CH₃⁸⁺ as a regular tetrahedron: a two-sided bound from Temple's inequality, with the next level bounded by Sturmians

An electron moves around these fixed nuclei, with positions (x, y, z) in bohr:
  1: charge 6 at (0.003, 0, 0.002)
  2: charge 1 at (−0.177, 0.18, −0.252)
  3: charge 1 at (−0.177, −0.18, −0.252)
  4: charge 1 at (−0.357, 0, 0.002)
E is the ground-state energy. In atomic units, without the constant repulsion between the nuclei, H = −∇²/2 + V, where V is the sum over the nuclei of −(charge)/(distance from the nucleus). Write Δ for ∇².
A variational calculation with many Gaussians gives E ≈ −26.319 (computed). It guides the search, but the proof does not rely on it. The task is to bound E from both sides, without a basis set. Proved bounds are rounded outwards at each step, and the window comes from the printed bounds.

Let E₁ be the next level among states that are even in y, as the lowest one is. On these states (H − E)(H − E₁) ≥ 0, as no level lies between. For a trial state with mean ⟨H⟩ < E₁ and variance σ² = ⟨H²⟩ − ⟨H⟩², that gives
  ⟨H⟩ − σ²/(E₁ − ⟨H⟩) ≤ E ≤ ⟨H⟩ (Temple's inequality).
E₁ may be replaced by a proved lower bound that is still above ⟨H⟩, but not by a variational estimate, which is too high. So first bound E₁ from below.

Let T = (k² − ∇²)/2. By the Birman–Schwinger principle, H has as many levels below −k²/2 as −kT⁻¹V has eigenvalues above k. For one nucleus of charge Z, that operator's eigenvalues are Z/n, and its eigenfunctions are the Sturmians of shell n, which are hydrogen-like orbitals that all have the exponent k. Keep the shells n ≤ N on each nucleus, and raise its other eigenvalues to Z/(N + 1). In the inner product ⟨f|T|g⟩, that gives
  −kT⁻¹V ≤ C + F,
where the number C is the sum of Z/(N + 1) over the nuclei, and F is the sum of Z(1/n − 1/(N + 1)) times the projection on each shell that is kept. F has finite rank, so its eigenvalues are those of a small matrix of the Sturmians' overlaps. These are polynomials times exponentials, such as (1 + kR) exp(−kR) for two 1s Sturmians a distance R apart. If C plus F's second largest eigenvalue on these states is at most k, then E₁ ≥ −k²/2. Each step tries one more shell on each group of nuclei, up to N = 3, and keeps the best if it gains enough. Here are the smallest such k, rounded up, as shells are added, where N is listed for the groups of nuclei {1} and {2, 3, 4}:
  N | size of the matrix | C | k | F's two largest eigenvalues | −k²/2, rounded down
  1, 1 | 3 | 4.500 | 5.08 | 3.383, 0.572 | −13.0
  2, 1 | 6 | 3.500 | 4.99 | 4.394, 1.484 | −12.5
  1, 2 | 10 | 4.000 | 4.86 | 3.809, 0.853 | −11.9 (kept)
One more step, not shown, raises the bound by less than 5% of its distance from the computed E, so it is not kept. At k = 4.86, the condition was verified in interval arithmetic, which proves E₁ ≥ −11.9.

Terms that are alike share a coefficient, and are written as sums:
  Σ is over all the nuclei
  Σ_A is over nucleus 1
  Σ_B is over nuclei 2, 3 and 4
  Σ_K is over the pairs (1, 2), (1, 3) and (1, 4), 0.36 apart
  Σ_L is over the pairs (2, 3), (2, 4) and (3, 4), 0.36 apart
Inside a sum, a is the electron's distance from the first nucleus and b from the second. So |∇a| = 1 and Δa = 2/a, and c = ∇a·∇b is the cosine of the angle between the directions to the two nuclei. Also r² = x² + y² + z².

Now take ψ = P, with P a combination of Slater-like functions, so that Hψ = VP − ΔP/2. The variance is the mean square of Hψ/ψ − ⟨H⟩, the deviation of the local energy. The tables of regions show where that is large, but do not steer the search. Each round scans a fixed list of functions, with exponents and constants sized from the variational calculation, skipping any that are nearly combinations of those in use. Of the candidates that do not raise ⟨H⟩ too far, it keeps the one that gives the least σ². The others shown are sampled afterwards, favouring a low σ² or ⟨H⟩ but leaving out near-ties with the one kept. These rounds are only computed, and the last state is then treated rigorously.

Using the computed E, draw an exponent at random near 0.9√(−2E), and round it. Start with equal orbitals on all the nuclei, P = Σ(exp(−6.5a)).
Then ⟨H⟩ ≈ −20.1 and σ² ≈ 420. Temple's correction is about 420/8.2 ≈ 51.

Round 1. The variance comes from these regions:
  region | probability | share of σ² | mean deviation there
  within 0.1 of nucleus 1 | 3% | 6% | −28
  within 0.1 of nucleus 2, 3 or 4 | 9% | 78% | 40
  in between | 70% | 15% | −3
  over 0.3 from every nucleus | 18% | 1% | −3.7
Some of the candidates have these Laplacians:
  f = Σ_B(exp(−20a)), Δf = Σ_B((400 − 40/a) exp(−20a)).
  f = Σ_A(exp(−6.5a)), Δf = Σ_A((42.25 − 13/a) exp(−6.5a)).
  f = Σ_B(exp(−6.5a)/(0.2 + a)), Δf = Σ_B((−13/(a(0.2 + a)) + 42.25/(0.2 + a) − 2/(a(0.2 + a)²) + 13/(0.2 + a)² + 2/(0.2 + a)³) exp(−6.5a)).
With the coefficients that minimize σ² for each of the 83 candidates, the results include:
  function | its coefficient | ⟨H⟩ | σ²
  Σ_B(exp(−20a)) | −0.38 | −20.97 | 159
  Σ_A(exp(−6.5a)) | 25 | −26.18 | 10.4
  Σ_B(exp(−6.5a)/(0.2 + a)) | −0.13 | −22.53 | 93.5
Keep Σ_A(exp(−6.5a)). Rounded, P = Σ(exp(−6.5a)) + 25 Σ_A(exp(−6.5a)).
Then ⟨H⟩ ≈ −26.18 and σ² ≈ 10. Temple's correction is about 10/14 ≈ 0.71.

Round 2. The variance comes from these regions:
  region | probability | share of σ² | mean deviation there
  within 0.1 of nucleus 1 | 13% | 51% | 4
  within 0.1 of nucleus 2, 3 or 4 | 2% | 9% | 1
  in between | 68% | 37% | −1.0
  over 0.3 from every nucleus | 17% | 3% | 1.0
Some of the candidates have these Laplacians:
  f = Σ_B(exp(−6.5a)/(0.5 + a)), Δf = Σ_B((−13/(a(0.5 + a)) + 42.25/(0.5 + a) − 2/(a(0.5 + a)²) + 13/(0.5 + a)² + 2/(0.5 + a)³) exp(−6.5a)).
  f = Σ_L((a − b) exp(−6.5a) + (b − a) exp(−6.5b)), Δf = Σ_L((2/a − 2/b − 26 + 13b/a + 42.25a − 42.25b + 13c) exp(−6.5a) + (−2/a + 2/b − 26 + 13a/b − 42.25a + 42.25b + 13c) exp(−6.5b)).
  f = Σ_B(a exp(−6.5a)), Δf = Σ_B((2/a − 26 + 42.25a) exp(−6.5a)).
  f = Σ_K(a² exp(−6.5b)), Δf = Σ_K((6 − 13a²/b + 42.25a² − 26ac) exp(−6.5b)).
  f = Σ_K(exp(−1.3a − 5.2b)), Δf = Σ_K((−2.6/a − 10.4/b + 1.69(17 + 8c)) exp(−1.3a − 5.2b)).
  f = Σ_K(exp(−3.25a − 3.25b)), Δf = Σ_K((−6.5/a − 6.5/b + 21.125(1 + c)) exp(−3.25a − 3.25b)).
With the coefficients that minimize σ² for each of the 81 candidates, the results include:
  function | its coefficient | ⟨H⟩ | σ²
  Σ_B(exp(−6.5a)/(0.5 + a)) | −0.34 | −26.196 | 7.16
  Σ_L((a − b) exp(−6.5a) + (b − a) exp(−6.5b)) | 0.79 | −26.234 | 5.81
  Σ_B(a exp(−6.5a)) | 3.0 | −26.163 | 7.34
  Σ_K(a² exp(−6.5b)) | −2.7 | −26.165 | 8.51
  Σ_K(exp(−1.3a − 5.2b)) | −2.4 | −26.285 | 1.40
  Σ_K(exp(−3.25a − 3.25b)) | −140 | −26.291 | 0.691
Keep Σ_K(exp(−3.25a − 3.25b)). Rounded, P = Σ(exp(−6.5a)) − 740 Σ_A(exp(−6.5a)) − 140 Σ_K(exp(−3.25a − 3.25b)).
Then ⟨H⟩ ≈ −26.291 and σ² ≈ 0.70. Temple's correction is about 0.70/14 ≈ 0.050.
One more round finds a smaller σ², but it is below the search's preset floor on σ², so that state is not kept, and the search stops.

For the last state kept, integration with interval arithmetic on boxes, with separate bounds at the nuclei and far away, gives −26.2943 ≤ ⟨H⟩ ≤ −26.2867 and σ² ≤ 0.708. Temple's correction is at most 0.708/14.3 ≤ 0.0496, which proves −26.3439 ≤ E ≤ −26.2867, a window of 0.057.